A correlation in the three-state Potts antiferromagnet on the triangular lattice

The infinite triangular lattice has a site at each integer (x,y). Bonds join sites that differ by (1,0), (0,1) or (1,−1). Each site has one of the colours a, b, c, and δᵢⱼ is 1 for equal colours and 0 otherwise. The Boltzmann weight has a factor (2/3)^δᵢⱼ for each bond. Bound ⟨δᵢⱼ⟩ on sites (0,0) and (1,0), averaged over the lattice's symmetries, in any periodic Gibbs state.

Bounds are rounded outwards (lower ones down, upper ones up), and the gaps between them come from the printed numbers.

Averaging over lattice symmetries and permuting the colours keeps a state Gibbs. In a Gibbs state any finite set of free sites has Boltzmann probabilities given its boundary (the Dobrushin–Lanford–Ruelle equations), but the boundary's distribution is unknown. So any quantity's average lies between its least and greatest conditional mean, and terms that average to zero by symmetry may be added to it first. The tables give these conditional means, with one boundary state for each distinct row of means, and in each ⟨X⟩ is the wanted average.

Let site 0 = (0,0) be free, with the boundary 1 = (1,0), 2 = (−1,0), 3 = (0,1), 4 = (0,−1), 5 = (1,−1), 6 = (−1,1). Take X = (δ₀₁ + δ₀₂ + δ₀₃ + δ₀₄ + δ₀₅ + δ₀₆)/6 and Y = (δ₁₃ + δ₁₅ + δ₂₄ + δ₂₆ + δ₃₆ + δ₄₅)/6. By symmetry ⟨X⟩ = ⟨Y⟩.
boundary | odds a:b:c | X | Y | X − (1/8)(X − Y)
aaaaaa | 64:729:729 | 32/761 | 1 | 985/6088
aaaaab | 32:162:243 | 7/57 | 2/3 | 0.191
aaaabb | 16:36:81 | 68/399 | 1/3 | 0.191
aaaabc | 8:27:27 | 43/186 | 1/3 | 0.244
aaabba | 16:36:81 | 68/399 | 2/3 | 0.232
aaabbb | 8:8:27 | 8/43 | 1/3 | 0.204
aaabbc | 4:6:9 | 11/38 | 1/3 | 0.295
aaabca | 8:27:27 | 43/186 | 1/2 | 0.265
aaabcb | 4:6:9 | 11/38 | 1/6 | 0.274
aabbcc | 1:1:1 | 1/3 | 0 | 0.292
aabccb | 1:1:1 | 1/3 | 1/3 | 0.333
ababab | 8:8:27 | 8/43 | 2/3 | 0.246
ababac | 4:6:9 | 11/38 | 1/2 | 0.316
abacbc | 1:1:1 | 1/3 | 1/6 | 0.313
abaccb | 1:1:1 | 1/3 | 1/2 | 0.354
abbaba | 8:8:27 | 8/43 | 0 | 0.163
abbabc | 6:4:9 | 11/38 | 0 | 0.253
X − (1/8)(X − Y) is least at aaaaaa, so ⟨X⟩ ≥ 985/6088. X is greatest at aabbcc, aabccb and two other rows, so ⟨X⟩ ≤ 1/3.

Using every such identity gives a linear program for the boundary states' probabilities. Each row below adds one set of free sites, which replaces any that it contains. Gaps are relative to |⟨δᵢⱼ⟩ − 1/3|, the distance from random states, which is 0.0643 at the last row's midpoint.
region added | unknowns | ⟨δᵢⱼ⟩ ≥ | ⟨δᵢⱼ⟩ ≤ | gap | time
each single site | 22 | 0.162 | 0.334 | 267% | 0.01 s
(0,0), (0,1) | 314 | 0.251 | 0.283 | 50% | 0.1 s
(0,0), (1,0), (0,1) | 592 | 0.255 | 0.283 | 44% | 1 s

In row 2, the range is [0.190, 0.348] from one region and its own symmetries alone, the same with identities between single sites and [0.245, 0.283] with those between pairs. With the weight (2/3)^(δᵢⱼ) changed to w^(δᵢⱼ), row 2 gives [0.113, 0.255] at w = 1/3, [0.199, 0.267] at w = 1/2, [0.286, 0.299] at w = 4/5 and [0.304, 0.310] at w = 7/8.